A particle in a wavy disc with the harmonics 1, 3 and 6

A hard wall follows (ρ cos t, ρ sin t), with ρ = 1 + 0.2 cos t + 0.15 cos 3t + 0.02 cos 6t. Bound the lowest eigenvalue λ of the continuum −∇² inside.

Bounds, including those on the sums u and v, are rounded outwards (lower ones down, upper ones up). Percentages come from the printed bounds.

The area is 1.03145π, so Faber–Krahn gives λ ≥ 5.606. In polar coordinates, these two sums solve −∇²ψ = k²ψ exactly, for k = 2.41 and 2.48:

u = J₀(2.41r) + 0.5 J₁(2.41r) cos θ − 0.08 J₂(2.41r) cos 2θ + 1.1 J₃(2.41r) cos 3θ − 0.79 J₄(2.41r) cos 4θ + 1.1 J₅(2.41r) cos 5θ − 1.7 J₆(2.41r) cos 6θ
v = J₀(2.48r) + 0.57 J₁(2.48r) cos θ − 0.04 J₂(2.48r) cos 2θ + 0.93 J₃(2.48r) cos 3θ − 0.52 J₄(2.48r) cos 4θ + 0.72 J₅(2.48r) cos 5θ − 1.3 J₆(2.48r) cos 6θ

Along the part of the wall that symmetry doesn't repeat, with each term rounded to three decimals and left out if that gives zero:

t | r | u on the wall | v on the wall
0° | 1.370 | −0.345 + 0.110 − 0.038 + 0.395 − 0.138 + 0.070 − 0.032 = 0.022 | −0.364 + 0.103 − 0.019 + 0.347 − 0.098 + 0.052 − 0.028 = −0.007
15° | 1.299 | −0.301 + 0.139 − 0.034 + 0.258 − 0.059 + 0.015 = 0.018 | −0.326 + 0.139 − 0.017 + 0.228 − 0.042 + 0.011 = −0.007
30° | 1.153 | −0.176 + 0.180 − 0.019 + 0.041 − 0.030 + 0.013 = 0.009 | −0.209 + 0.192 − 0.010 + 0.030 − 0.022 + 0.011 = −0.008
45° | 1.035 | −0.046 + 0.176 − 0.168 + 0.058 − 0.015 = 0.005 | −0.081 + 0.193 − 0.151 + 0.042 − 0.011 = −0.008
60° | 0.970 | 0.035 + 0.133 + 0.017 − 0.205 + 0.023 + 0.008 − 0.005 = 0.006 | 0.148 + 0.009 − 0.185 + 0.017 + 0.006 − 0.004 = −0.009
75° | 0.946 | 0.067 + 0.070 + 0.028 − 0.137 − 0.021 + 0.014 = 0.021 | 0.031 + 0.078 + 0.015 − 0.124 − 0.015 + 0.010 = −0.005
90° | 0.980 | 0.023 + 0.034 − 0.048 + 0.005 = 0.014 | −0.013 + 0.017 − 0.035 + 0.005 = −0.026
105° | 1.054 | −0.068 − 0.063 + 0.031 + 0.174 − 0.031 − 0.022 = 0.021 | −0.104 − 0.069 + 0.016 + 0.157 − 0.022 − 0.017 = −0.039
120° | 1.070 | −0.087 − 0.119 + 0.018 + 0.254 + 0.032 − 0.012 − 0.009 = 0.077 | −0.122 − 0.130 + 0.009 + 0.228 + 0.023 − 0.009 − 0.008 = −0.009
135° | 0.965 | 0.042 − 0.189 + 0.143 + 0.046 + 0.011 = 0.053 | 0.007 − 0.210 + 0.129 + 0.033 + 0.008 = −0.033
150° | 0.807 | 0.256 − 0.251 − 0.014 + 0.012 + 0.006 + 0.002 = 0.011 | 0.223 − 0.285 − 0.007 + 0.009 + 0.004 + 0.002 = −0.054
165° | 0.701 | 0.404 − 0.279 − 0.019 − 0.065 − 0.007 − 0.001 = 0.033 | 0.376 − 0.319 − 0.010 − 0.059 − 0.005 − 0.001 = −0.018
180° | 0.670 | 0.447 − 0.286 − 0.021 − 0.082 − 0.012 − 0.003 − 0.001 = 0.042 | 0.420 − 0.328 − 0.011 − 0.075 − 0.009 − 0.002 − 0.001 = −0.006

A fine grid with a bound on the second derivative proves u ≥ 0.0034 and v ≤ −0.0045 on the whole wall. As v(0) = 1, a nodal domain of v lies inside, so λ ≤ 2.48² = 6.1504. If u were negative somewhere inside, that nodal domain would have the level 2.41², and so by Faber–Krahn an area of at least 0.9957π. For r ≤ 0.2, |Jₘ(x)| ≤ (x/2)ᵐ/m! gives u ≥ J₀(0.482) − 0.126 > 0. The remaining area 0.99145π is too small. So u is positive, and by Barta λ ≥ 2.41² = 5.8081. Linear programs for the coefficients, which must leave a margin for the gaps in the grid, give:

highest order | lower | upper | gap/upper | time
0 | 3.08 | none found | – | 0.1 s
1 | 4.14 | 7.53 | 45% | 0.3 s
2 | 4.20 | 7.44 | 44% | 0.4 s
4 | 5.84 | 6.12 | 4.6% | 0.5 s
7 | 5.90 | 6.09 | 3.1% | 0.8 s
11 | 5.976 | 6.015 | 0.65% | 1.3 s
17 | 5.990 | 6.003 | 0.22% | 1.8 s

The best lower bound, 5.990, beats Faber–Krahn by 6.8%.